Barta bounds for the even (0,1) level of charges 2 and −1 in a plane at R = 2

An electron in ℝ² has H = −½Δ − 2/r_A + 1/r_B in atomic units, with A and B fixed 2 apart. With ξ = (r_A+r_B)/2 and η = (r_B−r_A)/2, the even (0,1) state is f(ξ)g(η), where f has no node and g has one node. We enclose its energy E without any integral.

Bounds are rounded outwards (lower ones down, upper ones up). Gaps come from the printed bounds.

For E = −(1/2)p², 2r_Ar_B(H−E) acts on fg as the sum of
X = −(ξ²−1)∂² − ξ∂ + p²(ξ²−1) − 2ξ and Y = −(1−η²)∂² + η∂ + p²(1−η²) − 6η.
X's lowest eigenvalue α and Y's second β grow with p and cancel at this level, so α + β ≥ 0 at some p proves E ≥ −(1/2)p². Barta's inequality, applied between the nodes, keeps them within the ranges of Xf/f and Yg/g for trial functions with the right numbers of nodes. These ratios have poles unless Xf and Yg vanish at the nodes.

From below, take p = 0.652, t = (ξ−1)/(ξ+1) in [0,1), and f = (ξ+1)^(1.034) e^(−0.652ξ)h(t). Then Xf/f has the term (1.304×1.534 − 2)ξ ≥ 0.000336, and the rest is −1.865 − 0.552t − [t(1−t)²h″ + (0.5 − 2.54t − 0.568t²)h′]/h. Put h = exp(∫v dt) with v = 0.204. That makes the rest
−1.967 − 0.076t + 0.199t² − 0.042t³,
whose turning and end values are −1.967 at t = 0, −1.975 at 0.20 and −1.885 at 1. Adding the ξ term's 0.000336, α ≥ −1.98.
Put g = (η−0.847)exp(∫v dη) with v = ℓ + (η−0.847)(−0.428 + 0.26η − 0.16η²), where ℓ ≈ 1.499 has the least degree that makes Yg vanish at 0.847. Then Yg/g = 0.425 − 6η − 0.425η² − (1−η²)(2.816 − 1.622η + 1.412η² − 1.108η³ + 0.364η⁴ − 0.127η⁵ + 0.026η⁶) + η(1.861 − 0.648η + 0.396η² − 0.16η³) − (−4.395 − 2.477η + 0.536η² − 0.52η³ + 0.32η⁴), the last bracket coming from differentiating the factor (η−0.847). That is
2.004 − 0.040η − 0.206η² + 0.402η³ + 0.569η⁴ − 0.982η⁵ + 0.338η⁶ − 0.127η⁷ + 0.026η⁸,
whose turning and end values are 3.477 at η = −1, 1.987 at −0.42, 2.006 at −0.08, 1.986 at 0.36, 2.024 at 0.82 and 1.984 at 1. So β ≥ 1.98, α + β ≥ 0, and E ≥ −(1/2)(0.652)² ≥ −0.2126. Here and below, coefficients are shown rounded, but each step and value uses the exact ones.

From above, take p = 0.55, and f = (ξ+1)^(1.31) e^(−0.55ξ)h(t). Then Xf/f has the term (1.1×1.81 − 2)ξ ≤ −0.009, and the rest is −2.096 − 1.061t − [t(1−t)²h″ + (0.5 − 1.58t − 1.12t²)h′]/h. Put h = exp(∫v dt) with v = 0.4. That makes the rest
−2.296 − 0.589t + 0.768t² − 0.16t³,
whose turning and end values are −2.296 at t = 0, −2.420 at 0.45 and −2.277 at 1. Adding the ξ term's −0.009, α ≤ −2.28.
Put g = (η−0.85)exp(∫v dη) with v = ℓ + (η−0.85)(−0.57 + 0.56η − 0.46η²), where ℓ ≈ 1.532 has the least degree that makes Yg vanish at 0.85. Then Yg/g = 0.303 − 6η − 0.303η² − (1−η²)(3.018 − 2.316η + 3.549η² − 3.844η³ + 1.867η⁴ − 0.875η⁵ + 0.212η⁶) + η(2.016 − 1.046η + 0.951η² − 0.46η³) − (−4.744 − 1.943η + 0.22η² − 1.12η³ + 0.92η⁴)
= 2.028 + 0.275η − 2.099η² + 3.600η³ + 0.302η⁴ − 2.969η⁵ + 1.655η⁶ − 0.875η⁷ + 0.212η⁸,
whose turning and end values are 2.068 at η = −1, 0.350 at −0.77, 2.038 at 0.08, 2.013 at 0.35, 2.199 at 0.87 and 2.128 at 1. So β ≤ 2.20, α + β ≤ −0.08, and E ≤ −(1/2)(0.55)² ≤ −0.151.

At p = 0.652, α's floor −1.98 becomes −2.42 without the coefficient 0.204. At p = 0.652, β's floor 1.98 becomes −0.05 with the node 0.847 at 0.797, −1.01 with the node 0.847 at 0.897, 1.29 without the coefficient −0.428, 1.77 without the coefficient 0.26 and 1.91 without the coefficient −0.16. Without (ξ+1)^(1.034), Xf/f would fall like −1.348ξ and give no bound.

Tuning p, the nodes and the polynomials in the two exponents, of the listed degrees in t and η, gives these bounds on E. It starts from a fit to the finite-difference results below. The slack is how far the floors lie under α and β at the true p.
degrees | lower | upper | gap/(−E) | slack under α, β | time
0, 1 | −0.344 | −0.014 | 161% | 0.5, 0.6 | 40 ms
0, 2 | −0.282 | −0.051 | 113% | 0.5, 0.2 | 70 ms
1, 3 | −0.219 | −0.152 | 33% | 0.007, 0.08 | 60 ms
1, 4 | −0.211 | −0.178 | 16% | 0.007, 0.03 | 70 ms
2, 5 | −0.208 | −0.196 | 5.9% | 0.0009, 0.02 | 80 ms
3, 7 | −0.2055 | −0.2028 | 1.3% | 2×10⁻⁵, 0.006 | 0.1 s
4, 9 | −0.20482 | −0.20412 | 0.34% | 2×10⁻⁶, 0.002 | 0.1 s

Finite differences, uncertified, give E ≈ −0.204525 and α = −β ≈ −2.009, with g vanishing at η ≈ 0.847.